Barta bounds for the 6fπ level of PH¹⁵⁺ at R = 1.2

An electron in ℝ³ has H = −½Δ − 15/r_A − 1/r_B in atomic units, with A and B fixed 1.2 apart. With ξ = (r_A+r_B)/1.2 and η = (r_B−r_A)/1.2, 6fπ is ρe^(iφ)f(ξ)g(η), in cylindrical ρ and φ, where f has 2 nodes and g has 2 nodes. We enclose its energy E without any integral.

Bounds are rounded outwards (lower ones down, upper ones up). Gaps come from the printed bounds.

For E = −(25/18)p², 2r_Ar_B(H−E) acts on fg as the sum of
X = −(ξ²−1)∂² − 4ξ∂ + p²(ξ²−1) − 19.2ξ and Y = −(1−η²)∂² + 4η∂ + p²(1−η²) − 16.8η.
X's third eigenvalue α and Y's third β grow with p and cancel at 6fπ, so α + β ≥ 0 at some p proves E ≥ −(25/18)p². Barta's inequality, applied between the nodes, keeps them within the ranges of Xf/f and Yg/g for trial functions with the right numbers of nodes. These ratios have poles unless Xf and Yg vanish at the nodes.

From below, take p = 1.603, t = (ξ−1)/(ξ+1) in [0,1), and f = (ξ+1)^(3.989) e^(−1.603ξ)h(t). Then Xf/f has the term (3.206×5.989 − 19.2)ξ ≥ 0.000734, and the rest is −20.7667 − 19.9011t − [t(1−t)²h″ + (2 − 0.434t − 7.978t²)h′]/h. Put h = (t−0.329)(t−0.5799)exp(∫v dt) with v ≈ 0.6991 − 0.2052t, which makes Xf vanish at 0.329 and 0.5799. That makes the rest
−12.6370 − 0.9358t + 2.2776t² − 1.7156t³ + 0.3711t⁴ − 0.0421t⁵,
whose turning and end values are −12.6370 at t = 0, −12.7562 at 0.30, −12.6653 at 0.86 and −12.6819 at 1. Adding the ξ term's 0.000734, α ≥ −12.756.
Put g = (η−0.174)(η−0.764)exp(∫v dη) with v = ℓ + (η−0.174)(η−0.764)(0.063), where ℓ ≈ 2.0769 − 0.1327η has the least degree that makes Yg vanish at 0.174 and 0.764. Then Yg/g = 2.5696 − 16.8η − 2.5696η² − (1−η²)(4.1564 − 0.6739η + 0.2995η² − 0.0242η³ + 0.0040η⁴) + 4η(2.0852 − 0.1918η + 0.063η²) − (−14.3823 − 7.8065η + 0.6490η² − 0.252η³), the last bracket coming from differentiating the factor (η−0.174)(η−0.764). That is
12.7954 + 0.0214η − 0.1290η² − 0.1458η³ + 0.2956η⁴ − 0.0242η⁵ + 0.0040η⁶,
whose turning and end values are 13.1145 at η = −1, 12.7829 at −0.36, 12.7963 at 0.08, 12.7646 at 0.69 and 12.8175 at 1. So β ≥ 12.764, α + β ≥ 0.008, and E ≥ −(25/18)(1.603)² ≥ −3.569. Here and below, coefficients are shown rounded, but each step and value uses the exact ones.

From above, take p = 1.596, and f = (ξ+1)^(4.015) e^(−1.596ξ)h(t). Then Xf/f has the term (3.192×6.015 − 19.2)ξ ≤ −0.00012, and the rest is −20.8459 − 20.1352t − [t(1−t)²h″ + (2 − 0.354t − 8.03t²)h′]/h. Put h = (t−0.3327)(t−0.5825)exp(∫v dt) with v ≈ 0.7435 − 0.2795t, which makes Xf vanish at 0.3327 and 0.5825. That makes the rest
−12.8880 − 0.5927t + 2.1350t² − 2.3092t³ + 0.5719t⁴ − 0.0781t⁵,
whose turning and end values are −12.8880 at t = 0, −12.9387 at 0.20, −12.9039 at 0.55 and −13.1611 at 1. Adding the ξ term's −0.00012, α ≤ −12.888.
Put g = (η−0.174)(η−0.764)exp(∫v dη) with v = ℓ + (η−0.174)(η−0.764)(0.099), where ℓ ≈ 2.0769 − 0.1327η has the least degree that makes Yg vanish at 0.174 and 0.764. Then Yg/g = 2.5472 − 16.8η − 2.5472η² − (1−η²)(4.1427 − 0.7449η + 0.4647η² − 0.0447η³ + 0.0098η⁴) + 4η(2.0900 − 0.2256η + 0.099η²) − (−14.4498 − 7.6625η + 0.7166η² − 0.396η³)
= 12.8544 − 0.0324η − 0.4881η² + 0.0917η³ + 0.4549η⁴ − 0.0447η⁵ + 0.0098η⁶,
whose turning and end values are 12.8163 at η = −1, 12.7217 at −0.75, 12.8549 at −0.03, 12.7268 at 0.70 and 12.8456 at 1. So β ≤ 12.855, α + β ≤ −0.033, and E ≤ −(25/18)(1.596)² ≤ −3.537.

At p = 1.603, α's floor −12.756 becomes −14.07 with the node 0.329 at 0.319, −19.50 with the node 0.329 at 0.339, −28.45 with the node 0.5799 at 0.5699 and −15.02 with the node 0.5799 at 0.5899. At p = 1.603, β's floor 12.764 becomes 10.27 with the node 0.174 at 0.124, 7.91 with the node 0.174 at 0.224, 3.18 with the node 0.764 at 0.714, 5.04 with the node 0.764 at 0.814 and 12.64 without the coefficient 0.063. Without (ξ+1)^(3.989), Xf/f would fall like −12.788ξ and give no bound.

Tuning p, the nodes and the polynomials in the two exponents, of the listed degrees in t and η, gives these bounds on E. It starts from a fit to the finite-difference results below. The slack is how far the floors lie under α and β at the true p.
degrees | lower | upper | gap/(−E) | slack under α, β | time
2, 2 | −3.576 | −3.511 | 1.8% | 0.03, 0.1 | 90 ms
2, 3 | −3.565 | −3.545 | 0.56% | 0.03, 0.02 | 90 ms
3, 4 | −3.5581 | −3.5548 | 0.093% | 0.001, 0.005 | 90 ms
3, 5 | −3.5575 | −3.5560 | 0.042% | 0.001, 0.001 | 90 ms
4, 6 | −3.55720 | −3.55701 | 0.0053% | 0.0003, 0.0003 | 0.1 s
5, 8 | −3.557125 | −3.557110 | 0.00042% | 1×10⁻⁵, 2×10⁻⁵ | 0.2 s
6, 10 | −3.55712059 | −3.55711958 | 2.8×10⁻⁵% | 4×10⁻⁶, <10⁻⁶ | 0.2 s

Finite differences, uncertified, give E ≈ −3.55712 and α = −β ≈ −12.79, with f vanishing at t ≈ 0.330 and 0.581 and g vanishing at η ≈ 0.175 and 0.764.